A stack of four layers of electrons

Fermions with the Coulomb interaction fill parallel planes, each with density 1/(πr_s²) and a neutralizing background in that plane, with no tunnelling. In Hartree units, we bound the ground-state energy per particle, ε, for d = 3, 10 and 30.

Layer | Height z | Charge | r_s | Flavours | Mass
1 | 0 | −1 | 6 | 2 | 5
2 | d | −1 | 10 | 2 | 0.5
3 | 2d | −1 | 10 | 1 | 1
4 | 3d | −1 | 10 | 6 | 1

Bounds on ε are rounded outwards (lower ones down, upper ones up). Gaps and the trial's gain come from the printed numbers.

A layer with ν flavours has kinetic energy at least t = 1/(ν m r_s²), and its Fermi sea has the exchange energy −8/(3π√ν r_s). From above, each layer is independently a sea, a polarized sea or a crystal (a polarized determinant of Gaussians on a triangular lattice). Let x be its share of the particles.

Layer | Share x | t | Exchange | Best state | Kinetic | Potential
1 | 25/52 | 0.00278 | −0.100 | crystal | 0.0154 | −0.1713
2 | 9/52 | 0.0100 | −0.0600 | crystal | 0.0252 | −0.0917
3 | 9/52 | 0.0100 | −0.0849 | crystal | 0.0173 | −0.0974
4 | 9/52 | 0.00167 | −0.0347 | crystal | 0.0173 | −0.0974
So Σxt = 0.0051 and ε ≤ −0.114.

From below (Onsager, Lieb–Narnhofer), smear each charge of layer i, and its background, over a ball of radius Rᵢ, and let zᵢⱼ be the layers' distances. By Newton's theorem that can only lower repulsion. The smeared energy is positive, once the self-energies 3x/(5R) are added. A sheet's potential is −2πn|z|, so unsmearing the backgrounds costs xᵢ⟨|zᵢⱼ + h − h′| − zᵢⱼ⟩/r_s,j² for each ordered pair of layers, h and h′ being heights in their balls. Within a layer that's 18xR/(35r_s²). For hollow shells 3/5 and 18/35 become 1/2 and 2/3.

d = 3 | 1 | 2 | 3 | 4
R | 5.6 | 5.5 | 6 | 7.1
R/r_s | 0.93 | 0.55 | 0.60 | 0.71
self-energy | 0.0515 | 0.0189 | 0.0173 | 0.0146
own background | 0.0385 | 0.0049 | 0.0053 | 0.0063
The overlap 1–2 (5.6 + 5.5 > 3) costs 0.0075, 3–4 (6 + 7.1 > 3) costs 0.0041, 2–3 (5.5 + 6 > 3) costs 0.0030, 1–3 (5.6 + 6 > 6) costs 0.0012, 2–4 (5.5 + 7.1 > 6) costs 0.0007 and 1–4 (5.6 + 7.1 > 9) costs 0.0001. So ε ≥ 0.0051 − 0.1023 − 0.0550 − 0.0166, which certifies −0.169.

d = 10 | 1 | 2 | 3 | 4
R | 6.4 | 8.9 | 9.1 | 9.7
R/r_s | 1.1 | 0.89 | 0.91 | 0.97
self-energy | 0.0451 | 0.0117 | 0.0114 | 0.0107
own background | 0.0440 | 0.0079 | 0.0081 | 0.0086
The overlap 3–4 (9.1 + 9.7 > 10) costs 0.0006, 2–3 (8.9 + 9.1 > 10) costs 0.0005 and 1–2 (6.4 + 8.9 > 10) costs 0.0004. So ε ≥ 0.0051 − 0.0789 − 0.0686 − 0.0015, which certifies −0.144.

d = 30 | 1 | 2 | 3 | 4
R | 6.5 | 10.8 | 10.8 | 10.8
R/r_s | 1.1 | 1.1 | 1.1 | 1.1
self-energy | 0.0444 | 0.0096 | 0.0096 | 0.0096
own background | 0.0446 | 0.0096 | 0.0096 | 0.0096
No two layers' balls overlap. So ε ≥ 0.0051 − 0.0732 − 0.0734, which certifies −0.142.

ε ≥ | d = 3 | d = 10 | d = 30
equal shells | −0.178 (R = 4.6) | −0.153 (R = 6.1) | −0.153 (R = 6.4)
unequal shells | −0.177 | −0.150 | −0.148
unequal balls | −0.169 | −0.144 | −0.142
best gap/0.119, the trial's gain over Σxt | 46% | 25% | 24%